A three-state model of the electron repulsion of hydrogen peroxide, bounded by hand

Hydrogen peroxide, HOOH, is a chain H–O–O–H with dihedral angle τ (0° is cis), with its middle bond along z. It has O–H = 0.97 Å, O–O = 1.44 Å, ∠HOO = 100° and τ = 121°. Take the Coulomb Hamiltonian Ĥ of 10 electrons (8 more are frozen) in 8 orbitals: 3b² 3a² 4a² 5a² 4b² of Hartree–Fock (RHF) in cc-pVDZ, and the 3 virtual combinations closest to the STO-3G space. A is the electron repulsion, Σ1/r_ij over pairs of the 10 active electrons (in Eh).

Keep only the RHF determinant Φ and the normalized parts 4a² → 5b² of ĤΦ and 3a → 6a of AΦ. In that order, rounding defines a finite model. With rows separated by semicolons, the energy above Φ's, in 0.01 Eh, is
H = [0, 12, 0; 12, 106, 0; 0, 0, 90],
and A = 21.8859 + 0.01B, with
B = [0, 12, 87; 12, 114, 0; 87, 0, −51].
Enclose ⟨B⟩ in the lowest eigenvector ψ of H, whose eigenvalue is E₀. Bounds are rounded outwards.

The bounds on s² and 2sΔ, and the second proof's energy U, are rounded up before they are used. Widths and the percentage come from the printed numbers.

Without its first row and column, H has Gershgorin discs that start at 106 and 90. By interlacing, its second eigenvalue is at least β = 90. The discs of B give −138 ≤ B ≤ 126. A trial vector with mean energy U and variance σ² is within an angle of ψ whose sine s obeys s² ≤ σ²/(σ² + (β − U)²). If B has mean b and variance Δ² in it, splitting ψ along and across it gives b − 2sΔ − s²(b + 138) ≤ ⟨B⟩ ≤ b + 2sΔ + s²(126 − b).

Φ itself has U = b = 0, σ² = 12² = 144 and Δ² = 12² + 87² = 7713. So s² ≤ 144/(144 + 90²) ≈ 0.0175, 2sΔ ≤ 23.3, and ⟨B⟩ lies in [−26, 26].

First-order perturbation theory gives (1, −12/106, 0/90), and 20 times that rounds to v = (20, −2, 0). Then v·v = 404, Hv = (−24, 28, 0) and Bv = (−24, 12, 1740), so U = −536/404 ≈ −1.32673, σ² = 1360/404 − U² ≈ 1.6061, b = −504/404 ≈ −1.248 and Δ² = 3028320/404 − b² ≈ 7494. So s² ≤ 1.6061/(1.6061 + 91.327²) ≈ 0.000193, 2sΔ ≤ 2.41, and ⟨B⟩ lies in [−3.7, 1.2].

Correcting each entry but the first by its residual over H_ii − U gives (20, −2 − 25.3/107.3, 0/91.3), and 5 times that rounds to v = (100, −11, 0). Then v·v = 10121, Hv = (−132, 34, 0) and Bv = (−132, −54, 8700), so U = −13574/10121 ≈ −1.3411718, σ² = 18580/10121 − U² ≈ 0.037045, b = −12606/10121 ≈ −1.246 and Δ² = 75710340/10121 − b² ≈ 7479. So s² ≤ 0.037045/(0.037045 + 91.341²) ≈ 4.45×10⁻⁶, 2sΔ ≤ 0.365, and ⟨B⟩ lies in [−1.62, −0.87].

Correcting each entry but the first by its residual over H_ii − U gives (100, −11 − 19.2/107.3, 0/91.3), and 5 times that rounds to v = (500, −56, 0). Then v·v = 253136, Hv = (−672, 64, 0) and Bv = (−672, −384, 43500), so U = −339584/253136 ≈ −1.341508122, σ² = 455680/253136 − U² ≈ 0.00049501, b = −314496/253136 ≈ −1.242 and Δ² = 1892849040/253136 − b² ≈ 7476. So s² ≤ 0.00049501/(0.00049501 + 91.342²) ≈ 5.94×10⁻⁸, 2sΔ ≤ 0.0422, and ⟨B⟩ lies in [−1.285, −1.200].

A second proof needs no gap. If H + λB − L is positive, its mean in ψ gives λ⟨B⟩ ≥ L − E₀ ≥ L − U, with U = −1.3415 from the last v. Each L is just under the lowest eigenvalue of H + λB, found numerically, at the best of 12 round λ of each sign. For λ = 0.001 and L = −1.34285 that matrix is [1.34285, 12.012, 0.087; 12.012, 107.45685, 0; 0.087, 0, 91.29185]. Eliminating from the last row up, exactly but shown rounded, leaves [1.342767, 12.012; 12.012, 107.45685], and finally 1.342767 − 12.012²/107.45685 ≈ 1×10⁻⁵. All pivots are positive, so ⟨B⟩ ≥ (−1.34285 + 1.3415)/0.001 = −1.35.

For λ = −0.001 and L = −1.34036 that matrix is [1.34036, 11.988, −0.087; 11.988, 107.22636, 0; −0.087, 0, 91.39136]. Eliminating from the last row up, exactly but shown rounded, leaves [1.340277, 11.988; 11.988, 107.22636], and finally 1.340277 − 11.988²/107.22636 ≈ 8×10⁻⁶. All pivots are positive, so ⟨B⟩ ≤ (−1.34036 + 1.3415)/(−0.001) = −1.14.

The first proof's best interval is 2.5 times narrower than the second's. Together they put ⟨B⟩ in [−1.285, −1.2], and this model's ⟨A⟩ in [21.87305, 21.8739] Eh. Diagonalization (uncertified) gives E₀ = −1.34151, a second eigenvalue of 90.0 against β = 90, and ⟨B⟩ = −1.243, of whose size the width is 6.8%. With all ¹A states of these orbitals, ⟨A⟩ would be 21.725; the bounds cover neither the truncation nor the rounding.